Eight impenetrable particles of unequal masses

Point particles of masses 1, 4, 3, 3, 4, 4, 3 and 3 keep that order in a hard box of length 1. H = −Σ(1/mᵢ)∂ᵢ², and ψ vanishes at every contact, so this is a billiard in an 8-simplex. Bound its ground energy E, in units of π².

Bounds are rounded outwards (lower ones down, upper ones up). Percentages come from the printed bounds.

Equal masses m are free fermions with E = 204/m, and adding mass lowers E, so 51 ≤ E ≤ 204.

Let s₀, …, s₈ be the gaps. Their product φ is positive, and its local energy Hφ/φ, whose minimum is a lower bound (Barta), is 2/(s₀s₁) + 1/(2s₁s₂) + 2/(3s₂s₃) + 2/(3s₃s₄) + 1/(2s₄s₅) + 1/(2s₅s₆) + 2/(3s₆s₇) + 2/(3s₇s₈). Apply AM–GM with the weights (8, 2, 4, 4, 3, 3, 4, 5)/33. The resulting monomial is least at s = (8, 10, 6, 8, 7, 6, 7, 9, 5)/66, so π²E ≥ 8×33³/(5⁵·6¹²·7¹⁴·8²⁶·9⁹·10¹⁰·12¹⁸·15⁵)^(1/33), or E ≥ 47.34.

Dropping the kinetic energy of every (k + 1)-th particle turns it into a wall that may stand anywhere. A block between walls costs e/length², and by Hölder the blocks together cost at least (Σ∛e)³. Unequal blocks are triangles and tetrahedra, certified by finite elements. Their e and all cube roots are rounded down.

k | frozen particles | blocks' masses and e | cost
1 | 1, 3, 5, 7 | (4) 1/4; (3) 1/3; (4) 1/4; (3) 1/3 | (0.629 + 0.693 + 0.629 + 0.693)³ ≥ 18.48
1 | 2, 4, 6, 8 | (1) 1; (3) 1/3; (4) 1/4; (3) 1/3 | (1 + 0.693 + 0.629 + 0.693)³ ≥ 27.40
2 | 1, 4, 7 | (4, 3) 1.450; (4, 4) 5/4; (3) 1/3 | (1.131 + 1.077 + 0.693)³ ≥ 24.41
2 | 2, 5, 8 | (1) 1; (3, 3) 5/3; (4, 3) 1.450 | (1 + 1.185 + 1.131)³ ≥ 36.46
2 | 3, 6 | (1, 4) 2.812; (3, 4) 1.450; (3, 3) 5/3 | (1.411 + 1.131 + 1.185)³ ≥ 51.77
3 | 1, 5 | (4, 3, 3) 4.237; (4, 3, 3) 4.237 | (1.618 + 1.618)³ ≥ 33.88
3 | 2, 6 | (1) 1; (3, 3, 4) 4.237; (3, 3) 5/3 | (1 + 1.618 + 1.185)³ ≥ 55.00
3 | 3, 7 | (1, 4) 2.812; (3, 4, 4) 3.888; (3) 1/3 | (1.411 + 1.572 + 0.693)³ ≥ 49.67
3 | 4, 8 | (1, 4, 3) 6.896; (4, 4, 3) 3.888 | (1.903 + 1.572)³ ≥ 41.96

Each particle moves in k of its k + 1 rows, so E ≥ 18.48 + 27.40 ≥ 45.88, E ≥ (24.41 + 36.46 + 51.77)/2 ≥ 56.32 and E ≥ (33.88 + 55.00 + 49.67 + 41.96)/3 ≥ 60.17. From above, try Πsᵃ, with a power a for each gap.

gap | adjacent Σ1/m | a | Σ(1/m)/(2a − 1) | mean s
s₀ | 1 | 7/4 | 2/5 | 4.5/37 = 0.122
s₁ | 1 + 1/4 = 5/4 | 2 | 5/12 | 5/37 = 0.135
s₂ | 1/4 + 1/3 = 7/12 | 3/2 | 7/24 | 4/37 = 0.108
s₃ | 1/3 + 1/3 = 2/3 | 3/2 | 1/3 | 4/37 = 0.108
s₄ | 1/3 + 1/4 = 7/12 | 3/2 | 7/24 | 4/37 = 0.108
s₅ | 1/4 + 1/4 = 1/2 | 3/2 | 1/4 | 4/37 = 0.108
s₆ | 1/4 + 1/3 = 7/12 | 3/2 | 7/24 | 4/37 = 0.108
s₇ | 1/3 + 1/3 = 2/3 | 3/2 | 1/3 | 4/37 = 0.108
s₈ | 1/3 | 5/4 | 2/9 | 3.5/37 = 0.095

With Σ(2a + 1) = 37 and the fourth column's sum, Dirichlet's integral gives π²E ≤ 36×35×(1019/360)/4. A polynomial factor improves on it:

degree | terms | E ≤ | excess over 60.17 | time
0 | 1 | 90.35 | 50% | 6 ms
1 | 9 | 89.77 | 49% | 6 ms
2 | 45 | 82.64 | 37% | 7 ms
3 | 165 | 81.13 | 35% | 50 ms

So 60.17 ≤ E ≤ 81.13, where the lower bound is that of k = 3. The last trial state has the mean gaps (0.126, 0.138, 0.108, 0.112, 0.108, 0.102, 0.107, 0.111, 0.088).